Spin-polarized electrons in the n = 0 Landau level at ν = 2/7 with Rytova–Keldysh repulsion: bounds in the thermodynamic limit

Spin-polarized electrons are restricted to the n = 0 Landau level of the infinite plane, at filling ν = 2/7. In units of the magnetic length ℓ and e²/ℓ, the potential's Fourier transform is 2πf(q)/q with f = 1/(1 + q), the level's form factor is F(q) exp(−q²/4) with F = 1, and a uniform background cancels the q = 0 term. Bound e, the least energy per particle of a translation-invariant state.

Bounds are rounded outwards (lower ones down, upper ones up). Gaps come from the printed numbers.

A full level has the exchange energy −X, with X = ½∫ f F² exp(−q²/2) dq ≈ 0.38532 (rounded up), and uniform Hartree–Fock has e₀ = −νX ≈ −0.1101. Fourier components b_G of the local filling add Σ b_G² U(G)/(2ν), where U is the direct minus the exchange potential. These periodic states (the crystals are triangular), averaged over translations, bound e from above. Each shows its first shells with |b_G| > 0.002, with U at the unrounded G, and r collects the other shells and the rounding.
Stripes of wave number 1.3, G ≈ 1.30, 2.60, 3.90: e₀ + (7/4)·[2·0.249²·(−0.455) + 2·0.155²·(−0.366) + 2·0.046²·(−0.251) + r] ≤ −0.245, with r ≈ −0.0024.
Electron crystal, G ≈ 1.44, 2.49, 2.88: e₀ + (7/4)·[6·0.170²·(−0.469) + 6·0.060²·(−0.379) + 6·0.036²·(−0.335) + r] ≤ −0.2719, with r ≈ −0.00039.
Two-electron bubbles, G ≈ 1.02, 1.76, 2.04: e₀ + (7/4)·[6·0.163²·(−0.366) + 6·0.029²·(−0.462) + 6·0.004²·(−0.435) + r] ≤ −0.238, with r ≈ −0.0124.
Three-electron bubbles, G ≈ 0.83, 1.44, 1.66: e₀ + (7/4)·[6·0.162²·(−0.225) + 6·0.024²·(−0.469) + 6·0.009²·(−0.468) + r] ≤ −0.199, with r ≈ −0.014.

The pair projector on relative angular momentum m has the Fourier transform 4π L_m(q²) exp(−q²/2), with Laguerre's L_m. A positive-definite interaction costs at least its Hartree energy less its self-energy, which for that projector is ν − (−1)^m per particle. Pairs with even m don't occur, so their energies can be changed freely, and the others can be lowered. So add any pair energies w_m with w_m ≤ 0 for odd m and P(q) = f F² + 2q Σ w_m L_m(q²) ≥ 0 for q ≥ 0. Then e ≥ −X − (5/7) Σ_even w_m + (9/7) Σ_odd w_m.
With w₀, …, w₂ = −0.169, −0.032, 0, Σ w_m L_m(x) = −0.201 + 0.032 x, at x = q². An exact root count shows P ≥ 0, with a local minimum of 0.0012 at q ≈ 1.68. So e ≥ −0.38532 + (−5/7)·(−0.169) + (9/7)·(−0.032) ≥ −0.3058.
With w₀, …, w₄ = −0.22, −0.057, −0.016, −0.004, 0, Σ w_m L_m(x) = −0.297 + 0.101 x − 0.028 x²/2! + 0.004 x³/3!, at x = q². An exact root count shows P ≥ 0, with local minima of 0.00086 at q ≈ 1.49 and 0.014 at q ≈ 2.82. So e ≥ −0.38532 + (−5/7)·(−0.236) + (9/7)·(−0.061) ≥ −0.2952.

The table gives the best such bound, with w_m to six places, as more m are used, so its rows are separate certificates that can beat the more coarsely rounded working above. It also describes the dual optimum (uncertified): the rings where P = 0, which carry all its structure factor, and its pairs per particle in each channel, which would be 4/7 without correlations.
m ≤ | e ≥ | gap | first rings, q | pairs, m = 1, 3, … | time
0 | −0.3854 | 70% | – | – | 0.1 s
2 | −0.3055 | 21% | 1.67 | 0 | 0.3 s
4 | −0.2948 | 14% | 1.48, 2.91 | 0, 0 | 0.3 s
6 | −0.2938 | 14% | 1.46, 2.68, 3.83 | 0, 0, 1.07 | 0.3 s
8 | −0.2938 | 14% | 1.46, 2.68, 3.83 | 0, 0, 1.07, 3.00 | 0.3 s
12 | −0.2936 | 13% | 1.45, 2.56, 3.29 | 0, 0, 1.25, 2.13 | 0.3 s
20 | −0.2934 | 13% | 1.44, 2.31, 2.86 | 0, 0, 1.37, 1.78 | 0.5 s
32 | −0.2934 | 13% | 1.44, 2.28, 2.80 | 0, 0, 1.37, 1.78 | 1 s
So −0.2934 ≤ e ≤ −0.2719, with the lower bound from the row m ≤ 20, whose own certificate isn't printed. Gaps are shares of e₀ − (−0.2719) = 0.1618, and include the trial state's error.

Other fillings, with m ≤ 20:
ν | e ≥ | e ≤ | best state tried
1/6 | −0.2448 | −0.2349 | electron crystal
1/4 | −0.2813 | −0.2635 | electron crystal
1/3 | −0.3073 | −0.2810 | electron crystal
2/5 | −0.3230 | −0.2909 | electron crystal
1/2 | −0.3412 | −0.3030 | electron crystal